Which solvable potential comes closest to a harmonic trap with a Gaussian plug?

In the continuum in three dimensions, H = −½∇² + V(r) (ħ = 1, unit mass), with V(r) = r²/2 + 20e^(−0.5r²). With n radial nodes, bound the levels (n = 0, ℓ = 3), (n = 3, ℓ = 0), (n = 0, ℓ = 6) and (n = 2, ℓ = 3) by pointwise comparison with solvable potentials. Errors, in brackets, are relative to the kinetic energy.

Bounds are rounded outwards (lower ones down, upper ones up). Errors and the gap come from the printed numbers.

Let U be V plus the centrifugal term. If U − W ≥ c everywhere, min–max puts each level above c plus W's level, and U − W ≤ c puts it below. Each c is proved in interval arithmetic, for rounded parameters. Only some of the forms tried are listed. On each side the last is the best, leaving aside any that barely improves on a simpler one. Errors are measured from the middle of the node count's interval.

For n = 0, ℓ = 3, U = r²/2 + 20e^(−0.5r²) + 6/r², and a validated node count gives 6.1367 < E < 6.1368, with a kinetic energy near 1.48.
- The oscillator form, W = ½[s(s − 1)/r² + b²r²], has the level ½[b(4n + 2s + 1)]. With s = 4 and b = 0.633: W = 6/r² + 0.2003445r² and U − W ≥ 2.701, tightest at r ≈ 2.6. Adding ½[0.633·9] ≈ 2.8485 gives E ≥ 5.54 (40%).
- The Morse form, W = ½[α²b²(e^(−2α(r − s)) − 2e^(−α(r − s)))], has the level ½[−α²(b − n − ½)²] if b > n + ½, on the whole line, which only lowers it. With α = 0.39, s = 2.58 and b = 15.7: W = 18.7455645[e^(−0.78(r − 2.58)) − 2e^(−0.39(r − 2.58))] and U − W ≥ 23.6901, tightest at r ≈ 2.5. Adding ½[−(0.39·15.2)²] ≈ −17.5706 gives E ≥ 6.119 (1.2%).
- From below, the search found no gain from moving s away from 4 in the oscillator form.
- Pseudoharmonic, with s = 8.39 and b = 1.18: W = 31.00105/r² + 0.6962r² and U − W ≤ −4.3214, tightest at r ≈ 3.0. Adding ½[1.18·17.78] ≈ 10.4902 gives E ≤ 6.169 (2.2%).
The gap is 3.4%. This is how far the two best curves lie from U:
r | 1.8 | 2.2 | 2.7 | 3.2 | 3.7
probability inside r | 2% | 14% | 51% | 85% | 98%
Morse, below | 0.1157 | 0.0152 | 0.0068 | 0.0161 | 0.0123
pseudoharmonic, above | 0.0727 | 0.0153 | 0.0160 | 0.0097 | 0.1695

For n = 3, ℓ = 0, U = r²/2 + 20e^(−0.5r²), and a validated node count gives 11.558 < E < 11.559, with a kinetic energy near 3.45.
- Morse, with α = 0.16, s = 2.4 and b = 75.4: W = 72.770048[e^(−0.32(r − 2.4)) − 2e^(−0.16(r − 2.4))] and U − W ≥ 76.754, tightest at r ≈ 0, 2.5 and 5.6. Adding ½[−(0.16·71.9)²] ≈ −66.171 gives E ≥ 10.58 (28%).
- Pseudoharmonic, with s = 6.76 and b = 1.06: W = 19.4688/r² + 0.5618r² and U − W ≤ −2.19, tightest at r ≈ 1.7 and 4.2. Adding ½[1.06·26.52] ≈ 14.056 gives E ≤ 11.87 (9.0%).

For n = 0, ℓ = 6, U = r²/2 + 20e^(−0.5r²) + 21/r², and a validated node count gives 8.1483 < E < 8.1484, with a kinetic energy near 3.12.
- Oscillator, with s = 7 and b = 0.867: W = 21/r² + 0.3758445r² and U − W ≥ 1.338, tightest at r ≈ 3.0. Adding ½[0.867·15] ≈ 6.503 gives E ≥ 7.84 (9.9%).
- Morse, with α = 0.46, s = 2.84 and b = 11.1: W = 13.035618[e^(−0.92(r − 2.84)) − 2e^(−0.46(r − 2.84))] and U − W ≥ 20.0211, tightest at r ≈ 3.3. Adding ½[−(0.46·10.6)²] ≈ −11.8877 gives E ≥ 8.133 (0.49%).
- Pseudoharmonic, with s = 10.1 and b = 1.18: W = 45.955/r² + 0.6962r² and U − W ≤ −4.3163, tightest at r ≈ 2.0 and 3.0. Adding ½[1.18·21.2] ≈ 12.5080 gives E ≤ 8.192 (1.4%).
- The trigonometric Rosen–Morse form, W = ½[s(s − 1)α²/sin²(αr) − bα cot(αr)], has the level ½[−b²/(2n + 2s)² + α²(n + s)²] inside a wall at π/α. With α = 0.32, s = 14.6 and b = 99.1: W = 10.166272/sin²(0.32r) − 15.856 cot(0.32r) and U − W ≤ 3.0102, tightest at r ≈ 2.6 and 3.4. Adding ½[4.672² − (99.1/29.2)²] ≈ 5.1547 gives E ≤ 8.165 (0.53%).

For n = 2, ℓ = 3, U = r²/2 + 20e^(−0.5r²) + 6/r², and a validated node count gives 10.5508 < E < 10.5509, with a kinetic energy near 3.56.
- Oscillator, with s = 4 and b = 0.907: W = 6/r² + 0.4113245r² and U − W ≥ 1.015, tightest at r ≈ 3.1. Adding ½[0.907·17] ≈ 7.710 gives E ≥ 8.72 (51%).
- Morse, with α = 0.36, s = 2.6 and b = 18.5: W = 22.1778[e^(−0.72(r − 2.6)) − 2e^(−0.36(r − 2.6))] and U − W ≥ 27.0825, tightest at r ≈ 2.2 and 4.1. Adding ½[−(0.36·16)²] ≈ −16.5888 gives E ≥ 10.493 (1.6%).
- Trigonometric Rosen–Morse, with α = 0.37, s = 11.2 and b = 61.8: W = 7.819728/sin²(0.37r) − 11.433 cot(0.37r) and U − W ≤ 1.541, tightest at r ≈ 1.9 and 4.1. Adding ½[4.884² − (61.8/26.4)²] ≈ 9.187 gives E ≤ 10.73 (5.0%).
- Pseudoharmonic, with s = 7.79 and b = 1.08: W = 26.44705/r² + 0.5832r² and U − W ≤ −2.599, tightest at r ≈ 1.7 and 3.9. Adding ½[1.08·24.58] ≈ 13.273 gives E ≤ 10.68 (3.6%).

By these comparisons, the step from (n = 0, ℓ = 6) up to (n = 2, ℓ = 3) is between 2.32 and 2.55, which proves their order.